Freezing one spin at a time: a lower bound for an open chain of 10 sites in the Hubbard model

The 10 sites have one orbital each, and the nine bonds are 1–2–…–10. The Hamiltonian is H = −t Σ hᵢⱼ + U Σ nᵢ↑nᵢ↓, where hᵢⱼ = Σσ (c†ᵢσ cⱼσ + h.c.) hops along a bond. Here t = 1 and U = 8, so energies are in units of t.

We bound E₀, the lowest energy of this finite lattice model with eight electrons, from below using only 10×10 matrices.

Bounds are rounded outwards (lower ones down, upper ones up), unless marked “about”. Gaps and percentages come from the printed numbers.

The one-electron levels are ±1.9190, ±1.6825, ±1.3097, ±0.8308 and ±0.2846, so eight free electrons close a shell below a gap of 0.5462. Minimizing the one-body part and the interaction separately gives about −11.48. From above, the best determinant found, which breaks spin symmetry with |n↑ − n↓| up to 0.96, gives −4.123 and a Lanczos vector of spin 0 over 44,100 determinants gives E₀ ≤ −5.788, a correlation energy of 1.665.

Every multiplet has a state with four electrons of each spin. Write H = H↑ + H↓, where H↑ has the up spins' one-body terms and half of the interaction. The down electrons don't move in H↑ (a Falicov–Kimball model), so its minimum is found by freezing them on four sites, raising those by 4, and filling the lowest four levels. H↓ has the same minimum. There are 210 patterns, in 110 symmetry classes, and all were bounded in interval arithmetic in <0.01 s. These are the lowest eight and the highest two. A bond is cut if just one of its ends holds a frozen electron.

frozen on | equivalent patterns | bonds cut | moving electrons there | energy ≥
{1, 5, 6, 10} | 1 | 4 | 0.15 | −3.5036
{1, 2, 6, 10} | 2 | 4 | 0.14 | −3.4947
{1, 3, 4, 10} | 2 | 4 | 0.16 | −3.4923
{1, 2, 4, 10} | 2 | 4 | 0.16 | −3.4826
{1, 2, 8, 10} | 2 | 4 | 0.16 | −3.4792
{1, 2, 9, 10} | 1 | 2 | 0.09 | −3.4218
{1, 2, 3, 10} | 2 | 2 | 0.09 | −3.4127
{1, 3, 6, 10} | 2 | 6 | 0.20 | −3.4068
{2, 4, 6, 9} | 2 | 8 | 0.30 | −2.5061
{2, 4, 7, 9} | 1 | 8 | 0.29 | −2.4701

With {1, 5, 6, 10} frozen, the filled levels are −1.519, −1.501, −0.270 and −0.214, and the next is 1.206. Before rounding, the filled levels add up to the table's first energy, so E₀ ≥ 2×(−3.5036) = −7.0072. That closes 79% of the distance from −11.48 to the upper bound and leaves 73% of the correlation energy.

Nothing yet makes the frozen and the moving electrons share one density, as the two spins do at Sᶻ = 0 in any multiplet. Adding Σ wᵢ(nᵢ↑ − nᵢ↓) to H↑ and subtracting it from H↓ leaves H unchanged, and keeps the halves mirror images. A moving electron now pays wᵢ and a frozen one −wᵢ. The table gives mean densities per spin and site for the pattern above, each rounded on its own, and tuned values of w, with w₁ = 0.

equivalent sites | frozen | moving | trial state | w
1, 10 | 1 | 0.03 | 0.44 | 0
2, 9 | 0 | 0.73 | 0.41 | 0.11
3, 8 | 0 | 0.46 | 0.36 | 0.11
4, 7 | 0 | 0.73 | 0.39 | 0.1
5, 6 | 1 | 0.04 | 0.40 | 0.1

lowest patterns now | bonds cut | filled levels' sum ≥ | Σw over the pattern | energy ≥
{1, 2, 6, 7} | 3 | −3.0052 | 0.31 | −3.3152
{1, 2, 4, 5} | 3 | −3.0048 | 0.31 | −3.3148
{1, 2, 3, 7} | 3 | −2.9947 | 0.32 | −3.3147
{1, 2, 3, 5} | 3 | −2.9925 | 0.32 | −3.3125
{1, 3, 4, 5} | 3 | −3.0005 | 0.31 | −3.3105
{2, 3, 4, 5} | 2 | −2.8879 | 0.42 | −3.3079

So E₀ ≥ 2×(−3.3152) = −6.6304, and the gap shrinks by 31%, to 51% of the correlation energy. For other U and electron numbers N the same steps give:

U | N | a lowest pattern at w = 0 | bonds cut | E₀ ≥ | with tuned w | E₀ ≤ (determinant)
−4 | 8 | {2, 4, 7, 9} | 8 | −21.806 | −21.521 | −19.870
0.5 | 8 | {1, 3, 8, 10} | 6 | −10.856 | −10.726 | −10.668
2 | 8 | {1, 3, 8, 10} | 6 | −9.391 | −9.060 | −8.247
4 | 8 | {1, 3, 8, 10} | 6 | −8.102 | −7.734 | −5.850
16 | 8 | {1, 2, 9, 10} | 2 | −6.474 | −6.184 | −3.663
8 | 2 | {1} | 1 | −3.812 | −3.661 | −3.601
8 | 4 | {1, 10} | 2 | −6.916 | −6.580 | −5.742
8 | 6 | {1, 2, 10} | 2 | −8.373 | −7.896 | −5.742
8 | 10 | {1, 3, 5, 7, 9} | 9 | −3.924 | −3.924 | −2.218
8 | 12 | {2, 3, 4, 7, 8, 9} | 4 | 8.992 | 9.369 | 11.877
8 | 14 | {2, 3, 4, 5, 6, 7, 8} | 2 | 23.627 | 24.104 | 26.258